A donor in a prolate valley and a parabolic well

The masses along x, y and z are 1, 1 and 10. In effective atomic units H = ½p_x² + ½p_y² + 0.05p_z² + 0.0005z² − 1/r. Enclose E, the lowest level with L_z = m = 1 and even parity under z → −z, in the 3D continuum.

Bounds are rounded outwards (lower ones down, upper ones up). Gaps and percentages come from the printed numbers.

Without the attraction the spectrum starts at E₀ = 0.005, the zero-point energy of the well.

Lowering every inverse mass to 0.1 and dropping the harmonic term leaves a Coulomb level with n = 2, so E ≥ −1/(2·0.1·2²) ≥ −1.2500. The kinetic energy contains 0.05(p_x² + p_y² + p_z²) and 0.45(p_x² + p_y²). Each can take part of the charge, as a Coulomb problem in 3 and 2 dimensions with n ≥ 2 and 3/2. Shares in the ratio 0.4 : 2.025 give E ≥ −1/4.85 ≥ −0.2062. From above, the trial function r e^(−λr) with nℓ = 2p has ⟨H⟩ = 0.41λ² − 0.5λ + 0.00075/λ², and λ = 0.62 gives E ≤ −0.1504.

To prove E ≥ ε, show that H − ε has no negative eigenvalue. For a share t of the kinetic energy, write H − ε = [t(p² + λ²)/2 − 1/r] + W. The bracket is diagonal in the Sturmians, which are Coulomb functions with the common exponent λ and ⟨1/r⟩ = 1. Its entries are tλn − 1, with n = radial nodes + ℓ + 1, so only the first few are negative. W is a sum of squares ‖Xψ‖². Projecting each Xψ on a few Sturmians can only lower it, and leaves a finite matrix (Bazley–Fox).

Take t = 0.1, λ = 2.2 and ε = −0.2421, so that W = 0.45(p_x² + p_y²) + 0.0005z² + 0.0001. Drop the last term, which is positive. Let c₁ to c₈ be ψ's coefficients on (nℓ) = 2p, 3p, 4p, 4f, 5p, 5f, 6p, 6f. The bracket is nonnegative on all others, and on these it gives
  −0.56c₁² − 0.34c₂² − 0.12c₃² − 0.12c₄² + 0.1c₅² + 0.1c₆² + 0.32c₇² + 0.32c₈².
Projected on n ≤ 4, the term in p_x² + p_y² adds
  1.540(c₁ + (3/7)c₂ − (2√10/35)c₃ + 0.3794c₄ − (3√5/70)c₅ + (6√30/245)c₆)²
  + 1.697(c₂ + (√10/10)c₃ − (√15/210)c₄ − (√5/10)c₅ + (2√30/35)c₆)²
  + 1.188(c₃ − (√6/42)c₄ + (√2/2)c₅ − (2√3/21)c₆)²
  + 0.5657(c₄ + (√2/4)c₆)²
  + 0.4950(c₅)²
  + 0.4950(c₆)².
The term in z² adds
  1.409e-4(c₁ − 1.500c₂ + 0.9487c₃ + 2.066c₄ − 0.2236c₅ − 0.7303c₆)²
  + 2.465e-4(c₂ − 1.897c₃ − 1.180c₄ + 1.342c₅ + 2.295c₆ − 0.3381c₇ − 0.8853c₈)².
The sum has the diagonal 0.980, 1.64, 1.29, 0.673, 1.29, 0.893, 0.320, 0.320. Eliminating c₈ down to c₁ gives the pivots 0.320, 0.320, 0.893, 1.20, 0.586, 0.805, 0.679, 0.036. With no negative pivots, E ≥ −0.2421.

Now every square is projected on n ≤ N + 1 and ℓ ≤ max ℓ + 1. The upper bound is Rayleigh–Ritz's on n ≤ N, with its own λ, and both are checked in interval arithmetic.
N | max ℓ | functions | λ | t | lower | upper | gap/binding | seconds, given λ
2 | 1 | 1 | 2.3 | 0.099 | −0.265 | −0.150 | 0.64 | 0.09
3 | 2 | 2 | 1.7 | 0.099 | −0.230 | −0.150 | 0.45 | 0.09
4 | 3 | 4 | 1.7 | 0.099 | −0.201 | −0.1671 | 0.19 | 0.09
6 | 5 | 9 | 1.5 | 0.099 | −0.1777 | −0.1715 | 0.035 | 0.1
8 | 7 | 16 | 1.5 | 0.099 | −0.17406 | −0.17289 | 0.0066 | 0.1
11 | 10 | 30 | 1.5 | 0.099 | −0.173455 | −0.17325 | 0.0011 | 0.1
15 | 14 | 56 | 2 | 0.087 | −0.1733687 | −0.1733530 | 8.8e-5 | 0.1
21 | 18 | 108 | 2 | 0.087 | −0.17336160 | −0.17336097 | 3.5e-6 | 0.1
29 | 22 | 198 | 2.5 | 0.056 | −0.173361309 | −0.173361276 | 1.9e-7 | 0.2
The binding energy obeys 0.178361276 ≤ E₀ − E ≤ 0.178361309, and relative gaps use its lower end. The earlier lower bounds fall short of the best upper one by 604% (heaviest mass), 18% (split charge) and 39% (the worked projection).

At N = 15 and ε = −0.1733687, W = 0.4565(p_x² + p_y²) + 0.0065|p_z − 0.1iz|² + 0.000435z² + 0.0000187. Without the term in p_x² + p_y², the bound is −1.4; without |p_z − 0.1iz|², the bound is −0.1751; without z², the bound is −0.17373.

Keeping only the lowest angular momenta, at N = 15 and the same λ, with t searched afresh:
max ℓ | its weight in ψ at N = 29 (uncertified) | lower | upper
1 | 0.8259 | −0.223 | −0.150
3 | 0.1426 | −0.1817 | −0.1674
5 | 0.0257 | −0.1749 | −0.1718
7 | 0.0047 | −0.17365 | −0.17300
9 | 8.7e-4 | −0.173421 | −0.173278

The best Ritz function's moments (uncertified), with the first trial's in brackets, are ⟨1/r⟩ ≈ 0.348 (0.310), ⟨x² + y²⟩ ≈ 15.4 (15.6), ⟨z²⟩ ≈ 0.813 (3.90), ⟨p_x² + p_y²⟩ ≈ 0.315 (0.308) and ⟨p_z²⟩ ≈ 0.338 (0.0769).

Other levels, bounded the same way:
sector | level | lower | upper | level − E ≥ | ≤
m = 0, even in z | 1 | −0.92237 | −0.92234 | −0.74901 | −0.74897
m = 2, even in z | 1 | −0.06808 | −0.06806 | 0.10528 | 0.10531

Varying the coefficient of z²:
coefficient of z² | E₀ | binding at least | at most
0.00008 | 0.002 | 0.17570 | 0.17571
0.00032 | 0.004 | 0.17750 | 0.17751
0.0005 | 0.005 | 0.17836 | 0.17837
0.00128 | 0.008 | 0.18073 | 0.18074